Cutting a C₂₁H₁₅ radical with four hexagons into fragments: lower bounds in the Hubbard model

The molecule is C₂₁H₁₅, with the SMILES [CH2]c1cc2ccccc2c2ccc3c(C=C)cccc3c12. Its 21 carbons, numbered in that order, have one π orbital each, and the 24 bonds are 1–2–…–16, 17–18–19–20–21, 2–21, 4–9, 10–21, 13–20 and 14–17. The Hamiltonian is H = −t Σ hᵢⱼ + U Σ nᵢ↑nᵢ↓, where hᵢⱼ = Σσ (c†ᵢσ cⱼσ + h.c.) hops along a bond. Here t = 1 and U = 12, so energies are in units of t.

We bound E₀, the lowest energy of this finite lattice model with 21 π electrons, using interacting pieces of at most six atoms.

Bounds are rounded outwards (lower ones down, upper ones up). Gaps and percentages come from the printed numbers.

From above, the best determinant found gives −3.960 and a matrix-product state of bond dimension 300 gives E₀ ≤ −5.167, with a hopping energy of −10.1. For a lower bound, put xᵢ = nᵢ − 1 and qᵢ = xᵢ²/2. Since Σxᵢ = 0, the on-site terms equal 12Σqᵢ. If H is cut into pieces, E₀ is at least the sum of their lowest eigenvalues, each taken over all electron numbers N and spins S (Anderson's bound).

Start with the bonds. Each term is shared equally among those of the 24 pieces that contain it. Like pieces share a row.

piece | how many | N, S | energy ≥
−h₁₂ + 12q₁ + 4q₂ | 1 | 2, 0 | −0.4722
−h₂₃ + 4q₂ + 6q₃ | 9 | 2, 0 | −0.7016
−h₂,₂₁ + 4(q₂ + q₂₁) | 7 | 2, 0 | −0.8285
−h₅₆ + 6(q₅ + q₆) | 6 | 2, 0 | −0.6056
−h₁₅,₁₆ + 6q₁₅ + 12q₁₆ | 1 | 2, 0 | −0.4245

So E₀ ≥ −0.4722 − 9×0.7016 − 7×0.8285 − 6×0.6056 − 0.4245 = −16.6442. The pieces' ground states disagree: ⟨q₂⟩ is 0.026 in {1, 2} but 0.073 in {2, 21} (the trial state has 0.024). Moving a little of a term to the piece where it contributes the higher energy raises the sum.

The next table tunes the shares, then adds a free-electron piece that spans the whole graph (its minimum is −Σ|one-electron levels|), and then lets overlapping pieces trade terms Sᵢ·Sⱼ, xᵢxⱼ and longer hops that cancel in the sum. A piece that lies inside a larger one is dropped. A linking piece is a bond that those rings miss, with its neighbours if that makes at most six.

pieces | how many | atoms in each | equal | tuned | free piece | trades | gap/hopping energy | seconds
bonds | 24 | 2 | −16.65 | −16.22 | −15.99 | −15.99 | 107% | 4.0
stars (an atom and its neighbours) | 19 | 3–4 | −8.83 | −6.43 | −6.43 | −6.35 | 12% | 12
connected triples | 35 | 3 | −9.98 | −7.92 | −7.92 | −7.87 | 27% | 24
hexagons with linking pieces | 6 | 4–6 | −7.48 | −6.87 | −6.87 | −6.83 | 16% | 29
connected sets of four | 60 | 4 | −9.63 | −6.20 | −6.20 | −5.98 | 8.0% | 240
bonds with all their neighbours | 22 | 4–6 | −8.31 | −5.85 | −5.85 | −5.69 | 5.2% | 120

For the bonds with all their neighbours, the three steps remove 78%, 0% and 5% of the equal shares' gap. The stars end above the hexagons with linking pieces, although the latter have up to six atoms.

Here is a whole certificate on the stars, with the shares from the column “tuned” rounded. A piece's slack is its mean in the trial state less its bound.

piece | copies | N, S | energy ≥ | slack
−h₁₂ − 0.7h₂₃ − 0.55h₂,₂₁ + 12q₁ + 11.45q₂ + 1.95q₃ − 0.1q₂₁ | 1 | 3, 1/2 or 5, 1/2 | −0.580 | 0.067
−0.3h₂₃ − 0.35h₃₄ + 0.25q₂ + 7.6q₃ + 0.3q₄ | 1 | 3, 1/2 | −0.176 | 0.052
−0.45h₂,₂₁ − 0.5(h₁₀,₂₁ + h₂₀,₂₁) + 0.3q₂ + 0.65(q₁₀ + q₂₀) + 10.65q₂₁ | 1 | 4, 1 | −0.379 | 0.111
−0.65h₃₄ − 0.6h₄₅ − 0.5h₄₉ + 2.45q₃ + 11.65q₄ + 1.65q₅ − 0.1q₉ | 1 | 3, 1/2 or 5, 1/2 | −0.455 | 0.104
−0.4h₄₅ − 0.45h₅₆ − 0.05q₄ + 8.6q₅ + 1.2q₆ | 1 | 3, 1/2 | −0.247 | 0.048
−0.5(h₄₉ + h₉,₁₀) − 0.6h₈₉ + 0.1q₄ + 1.75q₈ + 11.85q₉ + 0.6q₁₀ | 1 | 4, 1 | −0.399 | 0.104
−0.55h₅₆ − 0.5h₆₇ + 1.75q₅ + 10.85q₆ − 0.1q₇ | 1 | 2, 0 or 4, 0 | −0.297 | 0.049
−0.5h₆₇ − 0.55h₇₈ − 0.05q₆ + 10.9q₇ + 1.6q₈ | 1 | 3, 1/2 | −0.295 | 0.051
−0.45h₇₈ − 0.4h₈₉ + 1.2q₇ + 8.65q₈ − 0.05q₉ | 1 | 3, 1/2 | −0.246 | 0.045
−0.5(h₉,₁₀ + h₁₀,₂₁) − 0.55h₁₀,₁₁ + 0.3q₉ + 10.8q₁₀ + 1.35q₁₁ + 0.75q₂₁ | 1 | 4, 1 | −0.404 | 0.104
−0.45h₁₀,₁₁ − 0.5h₁₁,₁₂ − 0.05q₁₀ + 9.3q₁₁ + 1.55q₁₂ | 1 | 3, 1/2 | −0.279 | 0.050
−0.5h₁₁,₁₂ − 0.4h₁₂,₁₃ + 1.35q₁₁ + 9q₁₂ − 0.05q₁₃ | 1 | 3, 1/2 | −0.264 | 0.047
−0.6h₁₂,₁₃ − 0.55h₁₃,₁₄ − 0.5h₁₃,₂₀ + 1.45q₁₂ + 11.85q₁₃ + 0.9q₁₄ + 0.1q₂₀ | 1 | 4, 1 | −0.423 | 0.109
−0.45(h₁₃,₁₄ + h₁₄,₁₅) − 0.55h₁₄,₁₇ − 0.1q₁₃ + 11.2q₁₄ + 0.95q₁₅ + 1.55q₁₇ | 1 | 3, 1/2 or 5, 1/2 | −0.356 | 0.095
−0.5(h₁₃,₂₀ + h₂₀,₂₁) − 0.6h₁₉,₂₀ + 0.3q₁₃ + 1.55q₁₉ + 11.3q₂₀ + 0.7q₂₁ | 1 | 4, 1 | −0.412 | 0.102
−0.55h₁₄,₁₅ − h₁₅,₁₆ − 0.05q₁₄ + 11.05q₁₅ + 12q₁₆ | 1 | 3, 1/2 | −0.424 | 0.008
−0.45h₁₄,₁₇ − 0.5h₁₇,₁₈ − 0.05q₁₄ + 9.8q₁₇ + 1.2q₁₈ | 1 | 3, 1/2 | −0.275 | 0.053
−0.5(h₁₇,₁₈ + h₁₈,₁₉) + 0.65q₁₇ + 9.6q₁₈ + 1.05q₁₉ | 1 | 3, 1/2 | −0.296 | 0.050
−0.5h₁₈,₁₉ − 0.4h₁₉,₂₀ + 1.2q₁₈ + 9.4q₁₉ − 0.05q₂₀ | 1 | 3, 1/2 | −0.258 | 0.049

So E₀ ≥ −0.580 − 0.176 − 0.379 − 0.455 − 0.247 − 0.399 − 0.297 − 0.295 − 0.246 − 0.404 − 0.279 − 0.264 − 0.423 − 0.356 − 0.412 − 0.424 − 0.275 − 0.296 − 0.258 = −6.465. The slacks add up to 1.298, which is this certificate's gap, and 9% of that lies in the piece on {2, 10, 20, 21}. The best entry in the table of all the cuts gives −5.69 ≤ E₀ ≤ −5.167.